Two-dimensional H, 0.45 bohr off the centre of a cavity of radius 0.6: a lower bound from the local energy, built term by term

An electron moves in the xz plane at distance a from a nucleus A of charge 1, fixed on the z axis at z = −0.225. Its distance from the point B on that axis at z = 0.225 is b, and a hard wall confines it to b ≤ 0.6. E is the ground-state energy. In atomic units
  H = −∇²/2 + V, with V = −1/a.
A large variational calculation gives E ≈ 5.09859 (computed). The task is to prove a lower bound without a basis set.

The configurations are |a − b| ≤ 0.45 ≤ a + b with b ≤ 0.6. Let c = (a² + b² − 0.2025)/(2ab), the cosine of the angle between the directions to A and B. The lowest state is unique and has no nodes, so it is a function of a and b. With Δ = ∇²,
  |∇a|² = 1, |∇b|² = 1, ∇a·∇b = c, Δa = 1/a, Δb = 1/b.

The local energy of φ = exp(−S) is
  W = Hφ/φ = V + ΔS/2 − |∇S|²/2.
For any state ψ of this form, integration by parts gives ⟨ψ|H − W|ψ⟩ = ∫|∇ψ − ψ∇φ/φ|²/2 ≥ 0, so E ≥ inf W (Barta's inequality). Here S must be finite inside the region. It may have cusps, but no kink across a line, which would add a delta function to W. W is concave in the coefficients of S, so optimizing them is a convex problem with one constraint for each configuration, and only a few constraints are active. Adding a multiple of f to S changes W at the rate Δf/2 − ∇S·∇f. It can raise the best bound by at most its coefficient times the sum of these rates, weighted by the active constraints' Lagrange multipliers. Limits are for ε → 0⁺. Where W diverges, the constraint is that its leading coefficient is not negative, and the rates are those of that coefficient. The rates use the printed coefficients. Multipliers and optimized values are only computed. The multipliers add up to 1, apart from those where W diverges, and negligible ones are left out. “Proved” means that W ≥ the bound, with its denominators cleared, was verified rigorously for all configurations by Bernstein subdivision. Proved bounds are rounded down, and the gaps and their percentages come from the bounds and E as printed.

Start with S = αa + β ln(0.36 − b²), for which
  W = (α − 2)/(2a) − α²/2 − 2β/(0.36 − b²) + 2αβbc/(0.36 − b²) − 2(β² + β)b²/(0.36 − b²)².
With β = −0.8 and α = 2, E ≥ 0.7 is proved, which leaves a gap of 4.4 to the computed E.
At the optimum, the active constraints are:
  (1) a = 0.796, b = 0.346 (on the axis, on the side of B): multiplier 1
  (2) a = ε, b = 0.45 + ε (at A): εW → α/2 − 1, multiplier 7.4
Constraint (1) lies on a = 0.45 + b, where
  W = 10(α − 2)/(9 + 20b) − 50β/(9 − 25b²) − 1250βb²/(9 − 25b²)² − (α − 50βb/(9 − 25b²))²/2.

Each new term comes from a scan of simple ones, with constants sized from the variational wave function. Every candidate in turn is added, with all the coefficients roughly optimized, and one is picked by how much of the gap it closes, with a penalty for a long Δf. The other candidates shown are sampled afterwards, favouring those that gain, but leaving out any that beat it or nearly tie. Pairs of the candidates shown are tried too, though some may be skipped. A pair is kept only if it looks clearly better than those tried that include the term picked and have no tiny coefficient. The search also tries dropping a term that it added earlier, or changing any constant in it. These tries are reported only when they are adopted.

Round 1. About 40 candidates are tried for a term γf, including these:
  f = b²/(0.5 + a)², Δf = 4/(0.5 + a)² − 2b²/(a(0.5 + a)³) − 8bc/(0.5 + a)³ + 6b²/(0.5 + a)⁴.
  f = a³, Δf = 9a.
  f = b⁴/(0.2 + a), Δf = 16b²/(0.2 + a) − b⁴/(a(0.2 + a)²) − 8b³c/(0.2 + a)² + 2b⁴/(0.2 + a)³.
  f = ln(0.36 + a² − b²), Δf = −2025/(4(9 + 25a² − 25b²)²).
  f = a²/(0.5 + a), Δf = 4/(0.5 + a) − 5a/(0.5 + a)² + 2a²/(0.5 + a)³.
With all the coefficients optimized again:
  f | rates at (1), (2) | weighted sum | best γ | bound
  b²/(0.5 + a)² | −0.69, −1.6 | −13 | −0.27 | 3.3
  a³ | −4.6, 0 | −4.6 | −0.53 | 1.6
  b⁴/(0.2 + a) | 0.15, −0.51 | −3.6 | −0.80 | 3.1
  ln(0.36 + a² − b²) | −5.0, 0 | −5 | −0.11 | 1.0
  a²/(0.5 + a) | −3.0, 0 | −3 | −1.5 | 2.2
Keep b²/(0.5 + a)², so that S = αa + β ln(0.36 − b²) + γb²/(0.5 + a)².
With γ = −0.28, β = −1 and α = 1.1, E ≥ 3.31 is proved, which leaves a gap of 1.8.
At the optimum, the active constraints are:
  (1) a = 0.515, b = 0.065 (on the axis, on the side of B): multiplier 1
  (2) a = 0.15, b = 0.6 − ε (at the wall, on the axis, on the side of A): ε²W → −β²/2 − β/2, multiplier 10
  (3) a = ε, b = 0.45 + ε (at A): εW → α/2 − 81γ/50 − 1, multiplier 0.94

Round 2. About 35 candidates are tried for a term δf, including these:
  f = ln(2.36 + a² − b²), Δf = −2025/(4(59 + 25a² − 25b²)²).
  f = ln(0.66 − b²), Δf = −4/(0.66 − b²) − 4b²/(0.66 − b²)².
  f = b², Δf = 4.
  f = ln(1.36 − b²), Δf = −4/(1.36 − b²) − 4b²/(1.36 − b²)².
  f = b²/(1 + a)², Δf = 4/(1 + a)² − 2b²/(a(1 + a)³) − 8bc/(1 + a)³ + 6b²/(1 + a)⁴.
With all the coefficients optimized again:
  f | rates at (1), (2), (3) | weighted sum | best δ | bound
  ln(2.36 + a² − b²) | −0.55, 0, 0 | −0.55 | −0.81 | 3.67
  ln(0.66 − b²) | −2.8, 0, 0 | −2.8 | −0.50 | 4.09
  b² | 1.8, 0, 0 | 1.8 | 0.56 | 4.20
  ln(1.36 − b²) | −1.3, 0, 0 | −1.3 | −0.79 | 4.18
  b²/(1 + a)² | 0.72, 0, −0.20 | 0.53 | 1.5 | 3.93
Keep b², so that S = αa + β ln(0.36 − b²) + γb²/(0.5 + a)² + δb².
With δ = 0.56, γ = −0.34, β = −1 and α = 0.97, E ≥ 4.18 is proved, which leaves a gap of 0.92.
At the optimum, the active constraints are:
  (1) a = 0.215, b = 0.235 (between A and B): multiplier 0.48
  (2) a = 0.764, b = 0.314 (on the axis, on the side of B): multiplier 0.43
  (3) a = 0.05, b = 0.5 (on the axis, on the side of A): multiplier 0.09
  (4) a = 0.15, b = 0.6 − ε (at the wall, on the axis, on the side of A): ε²W → −β²/2 − β/2, multiplier 2.1
Constraint (3) lies on a = b − 0.45, where
  W = 2δ + 2γ/(0.05 + b)² − 4γb/(0.05 + b)³ − 20γb²/((0.05 + b)³(20b − 9)) + 3γb²/(0.05 + b)⁴ + 10(α − 2)/(20b − 9) − 50β/(9 − 25b²) − 1250βb²/(9 − 25b²)² − (α + 2δb + 2γb/(0.05 + b)² − 2γb²/(0.05 + b)³ − 50βb/(9 − 25b²))²/2.

Round 3. About 35 candidates are tried for a term ηf, including these:
  f = ln(0.2 + a), Δf = 5/(a(1 + 5a)²).
  f = a³b², Δf = 4a³ + 9ab² + 12a²bc.
  f = a²/(0.2 + a²), Δf = −20(5a² − 1)/(1 + 5a²)³.
  f = b⁴/(0.2 + a).
With all the coefficients optimized again:
  f | rates at (1), (2), (3), (4) | weighted sum | best η | bound
  ln(0.2 + a) | 3.7, −3.6, −10, 0 | −0.67 | no gain (meaning under about 1% of what is left to gain)
  a³b² | 0.0094, 0.69, 0.043, 0 | 0.31 | 0.064 | 4.22
  a²/(0.2 + a²) | 4.7, −2.1, 4.4, 0 | 1.7 | 0.49 | 4.56
  b⁴/(0.2 + a) | 1.3, 0.26, −17, 0 | −0.79 | −0.066 | 4.22
Keep a²/(0.2 + a²), so that S = αa + β ln(0.36 − b²) + γb²/(0.5 + a)² + δb² + ηa²/(0.2 + a²).
With η = 0.49, δ = 1.38, γ = −0.52, β = −0.95 and α = 0.32, E ≥ 4.54 is proved, which leaves a gap of 0.56.

So far, S = 0.32a − 0.95 ln(0.36 − b²) − 0.52b²/(0.5 + a)² + 1.38b² + 0.49a²/(0.2 + a²)
gives E ≥ 4.54. The gap is 13% of the first one. Optimized, all the terms give 4.56, and leaving out one that was added earlier would give:
  without b²/(0.5 + a)²: 2.2
  without b²: 3.61

The search went further. Those steps are left out, as each gained little or was not proved, but they did lead to a better bound. The best one proved is E ≥ 4.6, which leaves a gap of 0.50, and comes from
  S = 0.53a − 0.94 ln(0.36 − b²) − 0.46b²/(0.5 + a)² + 1.3b² + 0.33a²/(0.2 + a²) − 0.06a³.